A ground-state bootstrap for a spin-½ chain with XXZ, ZXX, XZ and ZX terms

Each site n ∈ ℤ has a spin ½, with Pauli matrices Xₙ, Yₙ, Zₙ, and

H = Σₙ [−XₙXₙ₊₁Zₙ₊₂ − ZₙXₙ₊₁Xₙ₊₂ + 0.5 (XₙZₙ₊₁ + ZₙXₙ₊₁)].

Without a trial state, bound ⟨XₙZₙ₊₁⟩ and the energy per site, e, in every translation-invariant ground state.

Bounds are rounded outwards (lower ones down, upper ones up). Widths and percentages come from the printed bounds.

A ground state is stationary and no local operator A can lower its energy, so ⟨[H, A]⟩ = 0 and ⟨A†[H, A]⟩ ≥ 0. Here

[H, Xₙ] = 2i(0.5Xₙ₋₁Yₙ + 0.5YₙXₙ₊₁ − Xₙ₋₂Xₙ₋₁Yₙ − YₙXₙ₊₁Xₙ₊₂),
[H, Yₙ] = 2i(−0.5Xₙ₋₁Xₙ + 0.5Zₙ₋₁Zₙ − 0.5XₙXₙ₊₁ + 0.5ZₙZₙ₊₁ + Xₙ₋₂Xₙ₋₁Xₙ − Zₙ₋₂Xₙ₋₁Zₙ − Xₙ₋₁ZₙZₙ₊₁ − Zₙ₋₁ZₙXₙ₊₁ + XₙXₙ₊₁Xₙ₊₂ − ZₙXₙ₊₁Zₙ₊₂),
[H, Zₙ] = 2i(−0.5Zₙ₋₁Yₙ − 0.5YₙZₙ₊₁ + Zₙ₋₂Xₙ₋₁Yₙ + Xₙ₋₁YₙZₙ₊₁ + Zₙ₋₁YₙXₙ₊₁ + YₙXₙ₊₁Zₙ₊₂).

A semidefinite program over locally translation-invariant density matrices on four spins gives only ⟨XₙZₙ₊₁⟩ ≥ −0.708. Each line adds one equation, or the real part of one inequality, rescaled and with its strings translated to the origin. It was picked for its gain and brevity, from up to 12 violated ones tried at that step. Its value at the previous optimum and the program's new bound follow. Any last steps that gained almost nothing are left out.
- A = X₁Y₂: ⟨X₁ + 2Z₁Z₂ − 2X₁X₃ + 2Z₁Z₃ + X₁X₂X₃ − X₁Y₂Y₃ − X₁Z₂Z₃ − 2X₁X₂X₃X₄ + 2X₁X₂Y₃Y₄ + 2X₁Z₂X₃Z₄⟩ = 0 (was 2.00), and now ⟨XₙZₙ₊₁⟩ ≥ −0.654.

Starting afresh from ⟨XₙZₙ₊₁⟩ ≤ 0.708:
- A = Z₂ + iX₁Y₂ − 2X₁Z₂: ⟨6Z₁ − 14X₁Z₂ − 5Z₁X₂ − 5X₁Z₃ − 4Z₁X₃ + 20X₁X₂Z₃ + 2X₁Z₂X₃ + 8Z₁X₂X₃ + 2X₁X₃Z₄ − 4X₁X₂X₃Z₄ − 4X₁X₂Z₃X₄⟩ ≥ 0 (was −9.90), and now ⟨XₙZₙ₊₁⟩ ≤ 0.641.
- A = Y₁Z₂: ⟨Z₁ − 2X₁Z₂ − X₁X₂Z₃ − Y₁Y₂Z₃ + Z₁Z₂Z₃ + 2X₁X₂X₃Z₄ + 2Y₁Y₂X₃Z₄ − 2Z₁X₂Z₃Z₄⟩ = 0 (was −2.11), and now ⟨XₙZₙ₊₁⟩ ≤ 0.608.
- A = X₁Y₂: ⟨X₁ + 2Z₁Z₂ − 2X₁X₃ + 2Z₁Z₃ + X₁X₂X₃ − X₁Y₂Y₃ − X₁Z₂Z₃ − 2X₁X₂X₃X₄ + 2X₁X₂Y₃Y₄ + 2X₁Z₂X₃Z₄⟩ = 0 (was 1.30), and now ⟨XₙZₙ₊₁⟩ ≤ 0.592.
- A = 2X₂ + Y₁Y₂: ⟨Z₁ − 5X₁Z₂ − 3Z₁X₂ + 7X₁X₂Z₃ + Y₁Y₂Z₃ + 6Z₁X₂X₃ − Z₁Z₂Z₃ − 2X₁X₂X₃Z₄ − 2Y₁Y₂X₃Z₄ + 2Z₁X₂Z₃Z₄⟩ ≥ 0 (was −2.25), and now ⟨XₙZₙ₊₁⟩ ≤ 0.573.

Starting afresh from e ≤ 1.587:
- A = 3Y₁ + iX₁X₂: ⟨6X₁ − 10X₁Z₂ − 3Y₁Y₂ − 10Z₁X₂ − 3X₁X₃ + 29X₁X₂Z₃ + 6X₁Y₂Y₃ + 29Z₁X₂X₃ + 6X₁X₂X₄⟩ ≥ 3 (was −50.15), and now e ≤ 0.242.
- A = Y₁ − 2iX₁X₂: ⟨4X₁ + 5X₁Z₂ − 2Y₁Y₂ + 5Z₁X₂ − 2X₁X₃ − 11X₁X₂Z₃ + 4X₁Y₂Y₃ − 11Z₁X₂X₃ + 4X₁X₂X₄⟩ ≤ 2 (was 6.82), and now e ≤ 0.153.
- A = X₁X₂ + iY₁Z₂: ⟨Z₁ − 5X₁Z₂ − 5Z₁X₂ + 10X₁X₂Z₃ + 5Z₁X₂X₃ + Z₁Y₂Y₃ − Z₁Z₂Z₃ + 2Z₁X₂X₃X₄ − 2Z₁X₂Y₃Y₄ + 2Z₁Z₂X₃Z₄⟩ ≥ 0 (was −3.09), and now e ≤ 0.130.

The state may be averaged over complex conjugation and over the Pauli strings that commute with H, which settles many equations. With the remaining ones that fit the window (for single strings A within it), and the inequalities of all A on k adjacent spins, the bounds are as follows. Widths are those of e, relative to the estimate |e| ≈ 1.47919 from the trial state below.

spins | k | equations | ⟨XₙZₙ₊₁⟩ | e | width / |e| | time
3 | 1 | 1 | −0.708 to 0.708 | −2.216 to 0.001 | 150% | 0.06 s
4 | 2 | 5 | −0.643 to 0.536 | −1.585 to 0.001 | 107% | 0.1 s
5 | 3 | 22 | −0.581 to 0.304 | −1.523 to −0.557 | 65% | 2 s
6 | 3 | 94 | −0.548 to 0.239 | −1.523 to −0.583 | 64% | 30 s

A matrix-product state of bond dimension 32 has ⟨XₙZₙ₊₁⟩ = −0.5304 and proves e ≤ −1.47919. On five spins:

conditions | ⟨XₙZₙ₊₁⟩
equations only | −0.600 to 0.600
equations, k = 1 | −0.600 to 0.556
equations, k = 2 | −0.597 to 0.491
equations, k = 3 | −0.581 to 0.304
e ≤ −1.47919 only | −0.580 to −0.369
equations, k = 3, e ≤ −1.47919 | −0.568 to −0.414

The interval from commutators, of width 0.885, is 4.2 times wider than the one from the trial energy, of width 0.211. On five spins positivity alone gives e ≥ −1.523, and commutators add nothing to these digits. Without a trial state, the best bounds are −0.548 ≤ ⟨XₙZₙ₊₁⟩ ≤ 0.239 and −1.523 ≤ e ≤ −0.583. They come from the first table's row for six spins. The programs' certificates are not printed.